36 bosons on Haldane's sphere at 2l = 17 with V₀ and V₂ repulsion

N = 36 bosons share the 18 orbitals of one Landau level on a sphere, a finite shell with l = 17/2. That is one flux quantum above the value 2l = (1/2) N − 2 of the Read–Rezayi ν = 2 state. With n_m the number of pairs of angular momentum 2l − m (m even), and Haldane's pseudopotentials V_m as coefficients,
H = n₀ + 0.1 n₂.
Bound the ground-state energy E.

Bounds are rounded outwards (lower ones down, upper ones up), and the certificate's constant down. Gaps come from the printed numbers, and the shares of the excess are rounded to sum to 100%.

The 9 numbers n_m ≥ 0 sum to 630. Spread evenly over the pair states they give 140.37, the mean energy of all 3.2×10¹³ states. The occupations 5 0 0 0 0 13 0 0 0 0 0 0 14 0 0 0 0 4 of the L_z orbitals give E ≤ 92.84. An unrestricted condensate (0.2 s) gives E ≤ 97.87. Gaps to the best upper bound are given as shares of the 47.53 gained below that mean.

Minimizing ⟨H⟩ over mean n_m, under conditions that every state obeys, bounds E from below. The rank-k density multipole has the square G_k = 36 + 2 Σ R_k(m) n_m ≥ 0, where the 6j symbol in R_k(m) = 18(−1)^m{17/2 17/2 17−m; 17/2 17/2 k} makes it a polynomial in x = (17 − m)(18 − m)/161.5 − 1: R₁ = x, R₂ = (969 x² + 6 x − 323)/640.
The G_k with k ≤ 1 leave the bound at the trivial 0.
With G₁ and G₂ alone, the minimum 19.60 has n₂ ≈ 196.04, n₄ ≈ 282.90 and n₁₆ ≈ 151.07, where R₂ ≈ −0.142, −0.479, 0.963 and G₁ = G₂ = 0. Dually, with rounded multipliers, every V_m ≥ 0.0392 + 0.1615 R₁ + 0.1248 R₂, and Σ R_k n_m ≥ −18, so E ≥ 630·0.0392 − 18·0.2863 ≥ 19.54.
With G₁, …, G₃ alone, the minimum 51.23 has n₀ ≈ 21.33, n₂ ≈ 299.14, n₈ = 93.68 and n₁₀ ≈ 215.86, where R₃ ≈ 0.511, −0.452, 0.454, 0.296 and G₁ = G₂ = G₃ = 0. Dually, again with rounded multipliers, every V_m ≥ 0.1164 + 0.4336 R₁ + 0.4298 R₂ + 0.3674 R₃, so E ≥ 630·0.1164 − 18·1.2308 ≥ 51.17.
With G₁, …, G₄ alone, the minimum 71.33 has n₀ ≈ 48.77, n₂ ≈ 225.61, n₆ ≈ 78.07, n₈ ≈ 214.85 and n₁₆ ≈ 62.70, where R₄ ≈ 0.325, −0.325, 0.283, −0.175, 0.876 and G₁ = G₂ = G₃ = G₄ = 0.
With G₁, …, G₅ alone, the minimum 74.51 has n₀ ≈ 53.97, n₂ ≈ 205.43, n₆ ≈ 179.76, n₈ ≈ 68.96, n₁₂ ≈ 90.09 and n₁₄ ≈ 31.78, where R₅ ≈ 0.184, 0.026, −0.274, −0.244, 0.404, −0.117 and G₁ = G₂ = G₃ = G₄ = G₅ = 0.
Each row gives the bound, and the multipole that its minimum violates most, both from unrounded n_m.
conditions | E ≥ | gap | worst multipole | time
G_k, k ≤ 1 | 0.00 | 195% | G₂ = −553 | <1 ms
G_k, k ≤ 2 | 19.60 | 154% | G₃ = −537 | <1 ms
G_k, k ≤ 3 | 51.23 | 88% | G₄ = −366 | 1 ms
G_k, k ≤ 4 | 71.33 | 45% | G₅ = −184 | 2 ms
G_k, k ≤ 5 | 74.51 | 39% | all ≥ 0 | 2 ms

A rounded certificate for the full linear program subtracts
0.19 G₁ + 0.209 G₂ + 0.15 G₃ + 0.07 G₄ + 0.018 G₅
from H, leaving the constant −22.93200 and pair energies ≥ 0.15393. So E ≥ 630·0.15393 − 22.93200 ≥ 74.04. The best trial state's excess of 18.80 over that sits, by unrounded values, in G₂ (31%), G₁ (25%), G₃ (22%), G₄ (14%) and G₅ (3%), with the other 5% in smaller terms. The unrounded certificate, which isn't printed, proves the stronger 74.51.

In all, 74.51 ≤ E ≤ 92.84, with the lower bound from the unrounded certificate.

The mean n_m at each optimum, and the structure factor from all the unrounded n_m (uncertified):
m | x | spread evenly | linear program | best trial
0 | 0.89 | 128.95 | 53.97 | 76.71
2 | 0.49 | 114.21 | 205.43 | 161.26
4 | 0.13 | 99.47 | 0 | 75.33
6 | −0.18 | 84.74 | 179.76 | 91.29
8 | −0.44 | 70.00 | 68.96 | 95.02
10 | −0.65 | 55.26 | 0 | 55.95
12 | −0.81 | 40.53 | 90.09 | 23.71
14 | −0.93 | 25.79 | 31.78 | 35.56
16 | −0.99 | 11.05 | 0 | 15.17
G_k/36 for k = 1, …, 12, linear program: 0, 0, 0, 0, 0, 1.88, 10.13, 4.53, 1.06, 1.65, 0.81, 3.72.
Best trial: 0.67, 0.77, 0.76, 1.07, 0.94, 4.46, 4.05, 3.33, 3.55, 2.33, 2.64, 2.51.

Adding ⟨H⟩ ≤ 92.84 and extremizing each quantity proves that every ground state has 53.97 ≤ ⟨n₀⟩ ≤ 87.03, 58.16 ≤ ⟨n₂⟩ ≤ 225.55, ⟨G₆⟩ ≤ 329.48 and G₁ ≤ 96.3. As L(L + 1) = 80.75 G₁, its angular momentum is L ≤ 87, out of a possible 306.